A Delsarte–Yudin test of 6 mutually unbiased bases in dimension 11 as a ground state of 1/r² on ℂP¹⁰

N = 66 pure states of a system with 11 levels act as classical particles. Unit vectors x and y have the distance r = √(1 − |⟨x,y⟩|²). The energy E sums 1/r² over all 2145 pairs, and E₀ is its minimum. The candidate is 6 of the 12 mutually unbiased bases that are known to exist here.

Bounds are rounded outwards (lower ones down, upper ones up). Unlike other decimals, differences from a bound (also as percentages) use its printed value.

A vector is orthogonal to the 10 others of its basis, and has squared overlap 1/11 with the 55 in other bases.

With t = |⟨x,y⟩|², a pair has f(t) = 1/(1 − t). The zonal polynomials of ℂP¹⁰ are P₁ = (11t − 1)/10, P₂ = (78t² − 24t + 1)/55, P₃ = (455t³ − 273t² + 39t − 1)/220, … Decimals are calculated from unrounded values, and then rounded.
t | partners n | f | P₁ | P₂ | P₃
0 | 10 | 1 | −1/10 | 1/55 | −1/220
1/11 | 55 | 11/10 | 0 | −13/1331 | 42/14641
So E/N = ½ Σ n f = 141/4. The candidate's structure factors S_k = 1 + Σ n P_k are S₁ = 0, S₂ = 78/121, S₃ = 2961/2662, so it's a 1-design. Any configuration's S_k are sums of squares, and for h = Σ c_k P_k,
2E/N = 66c₀ − h(1) + Σ n (f − h) + Σ_(k≥1) c_k S_k.
A bound needs h ≤ f and c₁, c₂, … ≥ 0.

Interpolating f at its own 0, 1/11, 1/11 gives Newton coefficients 1, 11/10, 121/100, and h = 133/120 + (161/130) P₁ + (1331/1560) P₂. It proves E₀/N ≥ 34.9750, and misses the candidate by (c₂S₂)/2 ≈ 0.275.

With S₁ = 0 the 65 partners have the mean t = 1/13, so Jensen's inequality suggests a tangent there. At t = 1/13, f = 13/12 and f′ = 169/144, so the tangent is h = 871/792 + (845/792) P₁. The slack f − h = (169/144)(t − 1/13)²/(1 − t) is nonnegative on [0, 1). Hence E₀/N ≥ (66c₀ − h(1))/2 = (66 × 871/792 − 13/6)/2, and
35.2083 ≤ E₀/N ≤ 35.2500.

These bounds differ by 0.0417, which is 4.8% of the 0.861 saved over random positions. Of the slack, 83.3% comes from t = 0 and 16.7% from t = 1/11. The candidate is not a ground state: numerical descent reaches a verified E/N ≤ 35.2177, which is below the candidate's E/N by 0.0323, or 77% of the gap. So 35.2083 ≤ E₀/N ≤ 35.2177.